He₂³⁺ at a bond length of 2, lowest πg state: finding a lower bound with a short, complete proof

An electron moves around two fixed nuclei on the z axis: A, of charge 2, at z = −1, and B, of charge 2, at z = 1. Its distances are a from A and b from B. E is the lowest level with angular momentum 1 about the z axis that is odd in z. In atomic units, without the constant Coulomb energy between A and B,
  H = −∇²/2 + V, with V = −2/a − 2/b.
A large variational calculation gives a computed E, which guides the searches but is not used in the proofs. The task is to prove a lower bound without a basis set, and to find an upper bound.

The configurations are |a − b| ≤ 2 ≤ a + b. Let c = (a² + b² − 4)/(2ab), the cosine of the angle between the directions to A and B. Also z = (a² − b²)/4. The lowest state is unique and has no nodes beyond those that its symmetry forces, so it is χ times a function of a and b that is symmetric in a and b, where χ = (x + iy)z. As ∇²χ = 0, ∇²(χf) = χΔf, where Δf = ∇²f + 2∇χ·∇f/χ. Then
  |∇a|² = 1, |∇b|² = 1, ∇a·∇b = c, Δa = 2/(az) + 6/a, Δb = 6/b − 2/(bz).

The local energy of φ = χ exp(−S) is
  W = Hφ/φ = V + ΔS/2 − |∇S|²/2.
For any state ψ of this form, integration by parts gives ⟨ψ|H − W|ψ⟩ = ∫|∇ψ − ψ∇φ/φ|²/2 ≥ 0, so E ≥ inf W (Barta's inequality). Here S must be finite inside the region. It may have cusps, but no kink across a surface, which would add a delta function to W. To be checked by hand, the proof must be short, so allow at most 20 terms in the numerator of W minus a constant, as one fraction in a and b. Limits are for ε → 0⁺. Proved bounds are rounded outwards, the window comes from the printed bounds, and its percentage is rounded up.

A beam search adds simple terms to S one at a time, within that limit, with constants sized from the variational calculation. At each step it keeps up to three forms of S, judged by their gap to the computed E and the length of the numerator, and in all it tries only a few. The steps below retrace the winning form, and show in hindsight that all but the last fall short of the final bound. Each new term is compared with others that are picked afterwards, from those that do clearly worse, or from the best few of those that are too long for the search.

Start with S = α(a + b), for which
  W = α/(az) − α/(bz) + (3α − 2)/a + (3α − 2)/b − α² − α²c.
A search over simple configurations finds a few that bound inf W from above.
  At a = 2 + ε, b = ε (at B), εW tends to C₁ = 2α − 2, which must not be negative.
  At a = 1/ε + 2, b = 1/ε (far away, on the axis, on the side of B), W tends to W₁ = −2α².
So inf W ≤ W₁ + 2C₁ = −2α² + 4α − 4 = −2 − 2(α − 1)². Whatever the coefficients, that is at most −2.

Some candidates for a term βf, with all the coefficients optimized (computed):
  f | terms in the numerator | best β | inf W
  ln(a + b) | 15 | 0.62 | −1.08
  a/(5 + a) + b/(5 + b) | 58 | 2.4 | −1.02
  ln(5 + a) + ln(5 + b) | 30 | 4.2 | −1.02
  (a − b)² | 16 | −0.048 | −1.33
  ab | 19 | no gain (meaning under about 1% of what is left to gain)
  a² + b² | 19 | no gain
The winning form has f = ln(a + b), for which Δf = −(4 − 5a² − 10ab − 5b²)/(ab(a + b)²), so that S = α(a + b) + β ln(a + b).
The optimum has α ≈ 0.688 and β ≈ 0.623. To leave room to round the coefficients, aim for E ≥ −1.1.

Round the coefficients to fractions one at a time, optimizing the rest again. Repeat with larger denominators, and keep the shortest proof found. With S = 7(a + b)/10 + 3 ln(a + b)/5,
  ∂S/∂a = 7/10 + 3/(5(a + b)) = (6 + 7a + 7b)/(10(a + b))
  ∂S/∂b = 7/10 + 3/(5(a + b)) = (6 + 7a + 7b)/(10(a + b))
  ΔS = 7/(5az) − 7/(5bz) + 21/(5a) + 21/(5b) + 6/(5az(a + b)) − 6/(5bz(a + b)) + 18/(5a(a + b)) + 18/(5b(a + b)) − 6(1 + c)/(5(a + b)²)
Multiply W + 1.1 by D = 200ab(a + b)², which is positive, one part at a time:
  D(V + 1.1) = −400a³ − 1200a²b − 1200ab² − 400b³ + 220a³b + 440a²b² + 220ab³
  DΔS/2 = −240 − 560a − 560b + 300a² + 600ab + 300b² + 420a³ + 1260a²b + 1260ab² + 420b³
  D|∇S|²/2 = ab(6 + 7a + 7b)² + (6 + 7a + 7b)²(−4 + a² + b²) + ab(6 + 7a + 7b)²
    = −144 − 336a − 336b − 160a² − 320ab − 160b² + 84a³ + 252a²b + 252ab² + 84b³ + 49a⁴ + 196a³b + 294a²b² + 196ab³ + 49b⁴
  N = D(W + 1.1) = −96 − 224a − 224b + 460a² + 920ab + 460b² − 64a³ − 192a²b − 192ab² − 64b³ − 49a⁴ + 24a³b + 146a²b² + 24ab³ − 49b⁴
Using the symmetry, put a = 1 + v + w and b = 1 − v + w, with 0 ≤ v ≤ 1 and w ≥ 0. Then
  N = 880 + 2080w − 880v² + 880w² − 1760v²w − 128w³ − 880v²w² + 96w⁴ = 45w(1 + 2w)(1 − w)² + 880(1 + 2w + w²)(1 − v²) + 275w + 7w³ + 6w⁴
In the final forms, every term is a product of squares and of factors that are nonnegative in the allowed ranges, so W ≥ −1.1 everywhere, and E ≥ −1.1.

For an upper bound, try ψ = χP exp(−S), with S = α(a + b) and P a polynomial. With the parameters optimized (computed), a constant polynomial gives −0.921. Add up to three more terms, one at a time, for as long as each closes at least 5% of the gap to the computed E and leaves the working short.
For the first of them, eight candidates are tried. The best, and a few of those that do clearly worse, would give:
  a³ + b³: −0.92314
  ab: −0.92162
  a² + b²: −0.92307
  a⁴ + b⁴: −0.92213
Keep a³ + b³.
The other seven are tried for the next term, and are listed in the same way:
  a + b: −0.9237
  (a + b)²: −0.9236
  (a − b)²: −0.9235
Keep a + b.
The other six are tried for the next term, and are listed in the same way:
  (a − b)²: −0.92374
  a⁴ + b⁴: −0.92372
  ab: −0.92373
Keep (a − b)².

Take S = 9(a + b)/10 and P = 159 + 2(a³ + b³) + 13(a + b) + 3(a − b)². By the variational principle E ≤ ⟨WP² + |∇P|²/2⟩/⟨P²⟩, where ⟨X⟩ is the mean of X with weight |χ|² exp(−2S). Here
  W = V + ΔS/2 − |∇S|²/2 = 9/(10az) − 9/(10bz) + 7/(10a) + 7/(10b) − 81(1 + c)/100
  P² = 25281 + 4134a + 4134b + 1123a² − 1570ab + 1123b² + 714a³ − 78a²b − 78ab² + 714b³ + 61a⁴ + 16a³b + 54a²b² + 16ab³ + 61b⁴ + 12a⁵ − 24a⁴b + 12a³b² + 12a²b³ − 24ab⁴ + 12b⁵ + 4a⁶ + 8a³b³ + 4b⁶
  |∇P|²/2 = 169(1 + c) + 6a²(19 + 7c) + 72ab(c − 1) + 6b²(19 + 7c) + 36a³(1 − c) + 36a²b(c − 1) + 36ab²(c − 1) + 36b³(1 − c) + 18a⁴ + 18b⁴ + 36a²b²c
Put a = λ + μ and b = λ − μ. The volume element times |χ|² is proportional to λ²μ²(1 − μ²)(λ² − 1)(λ² − μ²), with μ from −1 to 1 and λ from 1 to ∞. Every integrand is then a polynomial times exp(−kλ), and the integrals Aₙ of λⁿ exp(−kλ) obey Aₙ = A₀ + nAₙ₋₁/k.
With the exact means, ⟨P²⟩ ≈ 93650 and ⟨WP² + |∇P|²/2⟩ ≈ −86510, which proves E ≤ −0.923.

Together, −1.1 ≤ E ≤ −0.923, a window of 0.177. The continuum for this symmetry starts at 0, so the state is bound, and the window is at most 20% of its binding energy.